Foreseeing from small pieces where a 2-RDM bound needs help: 10 electrons in 8 orbitals of maleic anhydride with its C5–O6 bond stretched to 1.95 Å

Maleic anhydride (C₄H₂O₃, SMILES O=C1C=CC(=O)O1, with its heavy atoms numbered from the left), with its C5–O6 bond stretched from 1.19 to 1.95 Å. It lies in the xy plane. Bond lengths in Å: C4–C5 1.49. We keep 10 electrons in 8 localized RHF/6-31G orbitals, and freeze the other 40. Filled in the mean field: 1 = σ(C5–O6), 2 = σ(C4–C5), 3 = s(O6), 4 = pz(O6), 5 = p(O6). Empty: 6 = pz(C5), 7 = σ*(C4–C5), 8 = σ*(C5–O6).

H = Σ h_pq E_pq + ½ Σ (pq|rs)(E_pq E_rs − δ_qr E_ps), where E_pq = a_p†a_q + b_p†b_q, and a and b annihilate up and down electrons. Our bounds are for this finite model, defined by these rounded integrals, with h_pq = h_qp, (pq|rs) = (qp|rs) = (rs|pq) and all others zero. Repulsion integrals under 12 were replaced by their mean field. All energies are in millihartree.
h11 = −4311, h22 = −3672, h33 = −5793, h44 = −5085, h55 = −5119, h66 = −3277, h77 = −2665, h88 = −4980, h12 = −59, h13 = −227, h15 = −1, h17 = 47, h18 = 551, h23 = 19, h25 = −10, h27 = 355, h28 = −198, h37 = 63, h38 = 176, h46 = 286, h57 = −115, h78 = 13
(11|11) = 619, (11|22) = 403, (11|33) = 392, (11|44) = 387, (11|55) = 386, (11|66) = 492, (11|77) = 414, (11|88) = 475, (22|22) = 709, (22|33) = 212, (22|44) = 217, (22|55) = 215, (22|66) = 476, (22|77) = 642, (22|88) = 276, (33|33) = 798, (33|44) = 744, (33|55) = 754, (33|66) = 256, (33|77) = 213, (33|88) = 700, (44|44) = 752, (44|55) = 687, (44|66) = 263, (44|77) = 218, (44|88) = 646, (55|55) = 772, (55|66) = 256, (55|77) = 216, (55|88) = 653, (66|66) = 555, (66|77) = 474, (66|88) = 332, (77|77) = 630, (77|88) = 280, (88|88) = 701
(12|12) = 16, (13|13) = 25, (16|16) = 60, (17|17) = 25, (18|18) = 123, (26|26) = 30, (27|27) = 154, (34|34) = 149, (35|35) = 152, (38|38) = 129, (45|45) = 37, (46|46) = 19, (48|48) = 33, (58|58) = 34, (67|67) = 30, (68|68) = 15
(11|13) = 17, (11|17) = 16, (11|18) = 88, (11|27) = −100, (11|38) = −64, (11|46) = 15, (11|78) = 14, (22|12) = 24, (22|17) = −38, (22|18) = 89, (22|28) = −32, (22|38) = −32, (22|46) = 32, (33|12) = −16, (33|18) = −165, (33|27) = −28, (33|28) = 43, (33|37) = −14, (33|38) = 16, (33|46) = −83, (33|57) = 24, (44|12) = −14, (44|13) = 15, (44|18) = −141, (44|27) = −29, (44|28) = 39, (44|37) = −12, (44|46) = −82, (44|57) = 21, (55|12) = −14, (55|13) = 15, (55|18) = −145, (55|27) = −28, (55|28) = 39, (55|37) = −13, (55|46) = −72, (55|57) = 25, (66|12) = 19, (66|18) = 111, (66|27) = −106, (66|38) = −40, (66|46) = 37, (77|12) = 16, (77|17) = −27, (77|18) = 95, (77|28) = −29, (77|38) = −33, (77|46) = 32, (88|12) = −13, (88|13) = 18, (88|17) = 14, (88|18) = −114, (88|27) = −52, (88|28) = 37, (88|38) = −30, (88|46) = −55, (88|57) = 17
(12|17) = −16, (12|18) = 12, (12|27) = −12, (13|38) = −53, (14|16) = 13, (14|48) = −15, (15|58) = −15, (16|26) = 25, (16|67) = −22, (16|68) = 28, (17|78) = 13, (18|27) = −35, (18|28) = −18, (18|46) = 39, (26|67) = −28, (27|78) = −16, (34|36) = −25

We want to raise a lower bound on the energy E of the lowest singlet. In a large molecule, trying every condition would be too slow. Can small pieces of it, as in the method of increments, tell us which to add? The variational 2-RDM (two-electron reduced density matrix) lower bound, or bootstrap, is a semidefinite program. Its unknowns are the one- and two-body moments (expectation values), and it minimizes ⟨H⟩ under conditions that the true state meets. The moments that it finds, the minimizer, need not be those of any state. They can be taken real, and averaged over spin rotations and the changes of orbitals' signs that leave H unchanged. We start with the sum rules ⟨N⟩ = 10, ⟨E_pq N⟩ = 10⟨E_pq⟩ and ⟨S²⟩ = 0, and with ⟨O†O⟩ ≥ 0 for every O that removes two electrons (the P condition), adds two (Q) or moves one (G). At each step we try several further conditions, and keep the cheapest that gains at least nine tenths as much as the best.

For orbital 1, say, α1 = a1†a1, β1 = b1†b1, α1′ = 1 − α1, n1 = E11, m1 = 2 − n1, S1 is its spin, and z1, s1 and d1 project on zero, single and double occupation. A configuration lists the number of electrons in each orbital. The upper bound comes from a truncated configuration-interaction (CI) trial state, here multireference CISD (up to two electrons moved from 22222000 or 22212100), at −27561.039. Its main configurations, with their weights rounded down, are 22222000 63.6%, 22212100 15.6%, 12212101 14.6%, 12222001 1.8%, 02222002 0.84%, 21212101 0.64%. We build several such states with the help of full CI, which is affordable here, and pick one with a small error. Full CI also guides the search, by showing how much is left to gain. Numbers are computed in floating point unless they are called proved. Proved bounds are rounded outwards. Unproved energies and gains can be off by 1 in their last digit, as we round them so that they add up. Working uses the printed numbers, an expectation value given without working uses the unrounded moments, and a 0 may be a small number rounded.

We group each empty orbital with the filled one with which it has the largest exchange integral (pq|pq), which gives {1,6}, {2,7}, {3,8}, {4} and {5}. A piece is a few of these groups, with the other orbitals frozen at their mean-field occupations. P, Q and G are exact for two electrons or two holes, so the error starts with pairs of groups. We compare them with the lowest singlet of each such piece that has two to four empty orbitals.
piece | filled orbitals | largest integral that excites both | gap
{1,2,6,7} | σ(C5–O6) and σ(C4–C5) | (16|26) = 25 | 0.975
{1,3,6,8} | σ(C5–O6) and s(O6) | none | 1.406
{2,3,7,8} | σ(C4–C5) and s(O6) | none | 0.018
If these errors simply added, the whole bound's would be 2.399.

Step 1. P, Q and G give −27586.047, which leaves a gap of 25.008. We show a few of the moments, rounded, in units of 10⁻⁴. We mostly pick ones that differ a lot from the trial state's, or that a test below depends on.
moment | meaning | trial state | minimizer
d7 | σ*(C4–C5) doubly occupied | 42 | 105
n8 | electrons in σ*(C5–O6) | 2163 | 2739
m2m4 | holes in σ(C4–C5) times holes in pz(O6) | 89 | 310
m2n7 | holes in σ(C4–C5) times electrons in σ*(C4–C5) | 181 | 430
n6n8 | electrons in pz(C5) times electrons in σ*(C5–O6) | 1654 | 2626
S1·S7 | spin correlation of σ(C5–O6) and σ*(C4–C5) | 1 | 33
E81 | an electron from σ(C5–O6) to σ*(C5–O6) | −3105 | −3247
Against the trial state, the minimizer changes the terms of H that move no electrons by +31.44. Among the others, it saves most on moving an electron from σ(C5–O6) to σ*(C5–O6) (−13.25), then a pair from σ(C4–C5) to σ*(C4–C5) (−11.62), then a pair from σ(C5–O6) to σ*(C5–O6) (−10.33).
With K = n6 + n7 + n8 electrons excited, ⟨K(K − 1)⟩/⟨K⟩ would be 1 for double excitations alone. It is 0.71 in the trial state and 1.12 in the minimizer, whose excitations come in larger bunches.

To find the numbered tests, we scan thousands of simple inequalities at the minimizer, and pick a few that it breaks, favouring short ones with a large estimated gain.

(1) The spin of σ(C5–O6) can couple to σ*(C4–C5) only while that holds one electron, and S1·S7 is −¾ in a singlet and ¼ in a triplet. So S1·S7 ≤ ¼ s7.
⟨¼ s7 − S1·S7⟩ = ¼(19) − 33 = −28.25, which is impossible. The trial state gives 4.6.

(2) X = β4′ + α7 − α2′ takes integer values, so X(X − 1) ≥ 0.
⟨½X(X − 1)⟩ = ⟨α2′ − α2′β4′ − α2′α7 + β4′α7⟩ = 169 − 93 − 112 + 8 = −28, which is impossible. The trial state gives 26.5.

Erdahl's T1 condition is ⟨O†O + OO†⟩ ≥ 0 for any sum O of products of three annihilators. The three-body terms cancel. T2 is like T1, but for products of a creator followed by two annihilators. Braces limit O to some orbitals. Doublet or quartet limits O to that spin. We can ask that a few orbitals have a positive reduced density matrix, with only the electron numbers and spins that the other orbitals can complete. Its higher moments are new unknowns, shared with any other condition on those orbitals.
A condition's cost is its number of Lagrange multipliers: one for an equation or inequality, and r(r + 1)/2 for each spin block with r rows, which makes 6304 for P, Q and G. Its gain is the rise in the bound when we add it and solve again. Its gain in its piece is defined in the same way, for the piece made of its own orbitals, with the conditions kept so far that lie there.
condition | cost | gain in its piece | gain
T1 on {1,3,6,8} | 220 | 1.405 | 0.133
T1 on {2,3,7,8} | 220 | 0.004 | 0.298
quartet T2 on {1,2,6,7} | 300 | 0.957 | 1.259
quartet T2 on {1,3,6,8} | 300 | 1.405 | 0.148
quartet T2 on {2,3,7,8} | 300 | 0.004 | 0.091
density matrix of {1,2,6,7} | 902 | 0.975 | 5.487
We keep the density matrix of {1,2,6,7}, and the gap falls to 19.521.

Step 2.
moment | meaning | trial state | minimizer
n8 | electrons in σ*(C5–O6) | 2163 | 2749
z1 | σ(C5–O6) empty | 128 | 250
m4n6 | holes in pz(O6) times electrons in pz(C5) | 3328 | 3882
S5·S6 | spin correlation of p(O6) and pz(C5) | 0 | −108
E81 | an electron from σ(C5–O6) to σ*(C5–O6) | −3105 | −3284
⟨K(K − 1)⟩/⟨K⟩ is 1.00, against 0.71 in the trial state.

The negative eigenvalues of the whole T1 matrix, over spin orbitals, add up to −2581 in those units, with most weight on products of the orbitals 168 (9%), 146 (6%), 188 (6%) and 166 (6%). Those of T2 add up to −16918, led by 8†16 (4%), 4†18 (3%), 4†16 (3%) and 1†48 (3%).

(3) W = 3 S1·S8 − 5 S1·S6 vanishes unless σ(C5–O6) has an unpaired electron. If only orbital 8 has one too, W ≥ −9/4, and if only 6 has, W ≥ −5/4. If both have, W is −½ in the quartet and −3 or 4 in the doublets. So W ≥ −3 s1.
⟨3 s1 + 3 S1·S8 − 5 S1·S6⟩ = 3(1866) + 3(−1267) − 5(438) = −393, which is impossible. The trial state gives 228.

(4) X = α4′ + β4′ + α5′ − α6 takes integer values, so X(X − 1) ≥ 0.
⟨½X(X − 1)⟩ = ⟨α6 + α4′β4′ + α4′α5′ + β4′α5′ − α4′α6 − β4′α6 − α5′α6⟩ = 1884 + 87 + 4 + 5 − 1781 − 160 − 79 = −40, which is impossible. The trial state gives 36.

T2′ extends T2 by letting each of its two squares add its own single annihilators, on any of the same orbitals, to O.
condition | cost | gain in its piece | gain
quartet T2 on {1,2,6,7} | 300 | 0.000 | 0.000
quartet T2 on {1,3,6,8} | 300 | 1.405 | 0.202
T1 on {1,3,5,6,8} | 875 | 8.236 | 0.373
density matrix of {1,3,6,8} | 902 | 1.406 | 3.031
density matrix of {2,3,7,8} | 902 | 0.018 | 0.682
quartet T2 on {1,3,5,6,8} | 1275 | 8.188 | 0.270
T2′ on {1,2,6,7} | 2928 | 0.000 | 0.000
T2′ on {2,3,7,8} | 2928 | 0.018 | 0.178
The last addition has cut the gain of quartet T2 on {1,2,6,7} from 1.259 to 0.000. We keep the density matrix of {1,3,6,8}, and the gap falls to 16.490.

Step 3. The unit is now 10⁻³.
moment | meaning | trial state | minimizer
n6 | electrons in pz(C5) | 330 | 393
n8 | electrons in σ*(C5–O6) | 216 | 277
S4·S6 | spin correlation of pz(O6) and pz(C5) | −221 | −262
E81 | an electron from σ(C5–O6) to σ*(C5–O6) | −311 | −346
E72² | a pair from σ(C4–C5) to σ*(C4–C5) | −113 | −164
⟨K(K − 1)⟩/⟨K⟩ is 0.88, against 0.71 in the trial state.

From here on, if no candidate gains much, we also try T2′ on one or two pieces of three groups, which we pick by an estimate on the whole molecule.
condition | cost | gain in its piece | gain
T1 on {1,3,6,8} | 220 | 0.000 | 0.000
quartet T2 on {1,2,6,7} | 300 | 0.000 | 0.000
quartet T2 on {2,3,7,8} | 300 | 0.004 | 0.020
T1 on {1,3,4,6,8} | 875 | 1.588 | 0.996
density matrix of {2,3,7,8} | 902 | 0.018 | 0.568
quartet T2 on {2,3,4,7,8} | 1275 | 0.016 | 0.023
T2′ on {1,3,4,6,8} | 10455 | 3.965 | 1.755
T2′ on {1,2,3,6,7,8} | 30201 | 0.998 | 2.498
We keep T2′ on {1,2,3,6,7,8}, and the gap falls to 13.992.

Step 4. The unit is now 10⁻⁴.
moment | meaning | trial state | minimizer
n6 | electrons in pz(C5) | 3297 | 4040
n8 | electrons in σ*(C5–O6) | 2163 | 2811
S4·S6 | spin correlation of pz(O6) and pz(C5) | −2209 | −2703
E81 | an electron from σ(C5–O6) to σ*(C5–O6) | −3105 | −3546
E81E64 | electrons from σ(C5–O6) to σ*(C5–O6) and from pz(O6) to pz(C5) | −5364 | −6412
Against the trial state, the minimizer changes the terms of H that move no electrons by +48.10. Among the others, it saves most on moving an electron from σ(C5–O6) to σ*(C5–O6) (−28.61).
⟨K(K − 1)⟩/⟨K⟩ is 0.83, against 0.71 in the trial state.

The negative eigenvalues of T1 add up to −1997, led by 468 (10%), 166 (7%), 146 (7%) and 466 (6%). Those of T2 add up to −10806, led by 4†16 (5%), 1†46 (4%), 1†48 (4%) and 8†46 (4%).

condition | cost | gain in its piece | gain
T1 on {1,2,6,7} | 220 | 0.000 | 0.000
quartet T2 on {1,3,6,8} | 300 | 0.000 | 0.000
T1 on {1,3,4,6,8} | 875 | 1.588 | 1.592
density matrix of {2,3,7,8} | 902 | 0.018 | 0.001
T2′ on {1,2,5,6,7} | 10455 | 0.000 | 0.379
T2′ on {1,3,4,6,8} | 10455 | 3.965 | 2.181
T2′ on {1,3,5,6,8} | 10455 | 0.001 | 0.000
The last addition has raised the gain of T1 on {1,3,4,6,8} from 0.996 to 1.592. We keep T2′ on {1,3,4,6,8}, and the gap falls to 11.811.

In one more step we solve with 9 conditions, but the one that we would keep narrows the gap by only 3%. We stop without it.

At one of the four steps, a condition with the largest gain in its piece also gained most in the whole. These four additions cost 42460. Leaving out each addition in turn would lose 1.083, 0.175, 2.924 and 2.181. For comparison, P, Q and G would leave 13.841 with all of T1 at a cost of 15792, or 7.658 with all of T2′ at a cost of 164856.

For the conditions that we kept, the Lagrange multipliers write H as a constant plus terms with nonnegative expectation values (a sum-of-squares certificate, too long to print). Rounding them and the trial state, checking in exact arithmetic and rounding the result outwards proves −27572.851 ≤ E ≤ −27561.039.
Evaluating the certificate in the trial state shows where the remaining gap is, rounded so as to add up: 0.184 in P, 0.847 in Q, 5.235 in G, 0.764 in the density matrix of {1,2,6,7}, 0.326 in the density matrix of {1,3,6,8}, 3.136 in T2′ on {1,2,3,6,7,8} and 1.319 in T2′ on {1,3,4,6,8}. Full CI gives −27565.468, so 4.429 of the gap is the trial state's own error.